An electron and a repulsive charge in a hard sphere with a rhombic field

In atomic units and without spin, H = ½p² + 1/r + 0.3(x² − y²) in the continuum ball r < 3, with ψ = 0 at its wall. Enclose E, the lowest level with L_z ≡ 1 mod 2, odd parity in y and even parity in z. Levels are counted within that sector.

Bounds are rounded outwards (lower ones and floors down, upper ones up). Gaps come from the printed numbers.

Split off U = 0.3(x² − y²), which is at least −2.7 in the ball. The rest separates, and local energies bound its first levels:
level | orbital (m) | at least | with U = −2.7
1 | 2p (1) | 1.720 | −0.980
2 | 4f (1) | 3.214 | 0.514
3 | 4f (3) | 3.214 | 0.514
4 | 3p (1) | 4.083 | 1.383
5 | 6h (1) | 5.324 | 2.624
6 | 6h (3) | 5.324 | 2.624
7 | 6h (5) | 5.324 | 2.624
8 | 5f (1) | 6.644 | 3.944

Try f = r(3 − r)Y(1, 1), where Y(ℓ, m) are normalized spherical harmonics with Condon–Shortley signs, taken real and going as sin mφ.
  (x² − y²)Y(1, 1) = r²[−(2/5)Y(1, 1) + (√210/35)Y(3, 3) + (√14/35)Y(3, 1)], and ⟨r²⟩ = 15/4.
With ⟨½p²⟩ = 7/6 and ⟨1/r⟩ = 7/12, E ≤ 7/6 + 7/12 − 0.45 ≤ 1.300, and the variance is 0.6038. Temple's bound E ≥ ⟨H⟩ − variance/(ρ − ⟨H⟩) needs a floor ρ under level 2 but above ⟨H⟩, and 0.514 is too low.

To raise it, replace U by sU − 2.7(1 − s), so that every level rises with s. A floor ρ for one level then stays valid at larger s. There, each negative root of (H − ρ)v = μ(H − ρ)²v in a basis gives a floor ρ + 1/μ for one of the levels below (Lehmann). With 168 polynomials, and each s chosen beforehand from their Ritz values:
s | floor used | new floors, from level 1 | seconds, given the matrices
0.4 | 3.944 for level 8 | −0.103, 1.393, 1.615, 2.320, 3.459, 3.663, 3.803 | 0.01
0.45 | 3.663 for level 6 | 0.002, 1.502, 1.749, 2.439, 3.563 | 0.01
0.9 | 3.563 for level 5 | 0.914, 2.465, 2.912, 3.517 | 0.009
1 | 3.517 for level 4 | 1.108, 2.677, 3.160 | 0.009
With ρ = 2.677 as the floor for level 2, the single function f gives E ≥ 1.3000 − 0.6038/1.377 ≥ 0.86. Three orthogonal functions, each normalized, do better:
function | row of H | row of H² | coefficient
r(3 − r)Y(1, 1) | 1.300, −0.102, 0.515 | 2.294, 0.674, 2.475 | 10
r(3 − r)(r − 15/8)Y(1, 1) | −0.102, 3.956, 0.399 | 0.674, 21.961, 3.478 | −1
r³(3 − r)Y(3, 3) | 0.515, 0.399, 3.514 | 2.475, 3.478, 17.874 | −1
That mixture has ⟨H⟩ ≈ 130.008/102 ≈ 1.275, ⟨H²⟩ ≈ 213.211/102 ≈ 2.090 and variance 0.464, so 0.94 ≤ E ≤ 1.28.

Lehmann's lower bound is Temple's for the best mixture. Here it and Ritz's upper bound use polynomials in r, x, y and z that vanish at the wall, and Δ ≈ 1.57 is the distance to level 2.
degree | functions | Lehmann from 2.677 | Ritz | gap/Δ | seconds, given the matrices
2 | 1 | 0.86 | 1.31 | 0.29 | 0.003
3 | 2 | 0.93 | 1.30 | 0.24 | 0.003
4 | 5 | 1.082 | 1.134 | 0.033 | 0.003
5 | 8 | 1.101 | 1.119 | 0.011 | 0.003
6 | 14 | 1.1057 | 1.1103 | 0.0029 | 0.006
8 | 30 | 1.10839 | 1.10857 | 1.1e-4 | 0.004
10 | 55 | 1.1085187 | 1.1085216 | 1.8e-6 | 0.005
12 | 91 | 1.108520933 | 1.108520996 | 4.0e-8 | 0.01
The first floor, 0.514, is below E itself.

The best function has ⟨x² − y²⟩ ≈ −2.60 (f has −1.50), and its largest weights are 0.9144 on Y(1, 1), 0.0702 on Y(3, 3), 0.0133 on Y(3, 1), 0.0019 on Y(5, 5) and 1.8e-4 on Y(5, 3) (uncertified).

Scaling the applied field:
factor | steps in s | level 2's floor before | after | lower | upper
0.1 | 1 | 2.944 | 3.166 | 1.67508 | 1.67509
0.3 | 1 | 2.404 | 3.066 | 1.57329 | 1.57330
0.7 | 2 | 1.324 | 2.849 | 1.32772 | 1.32773
1 | 4 | 0.514 | 2.677 | 1.10852 | 1.10853
1.3 | 5 | −0.296 | 2.497 | 0.86114 | 0.86115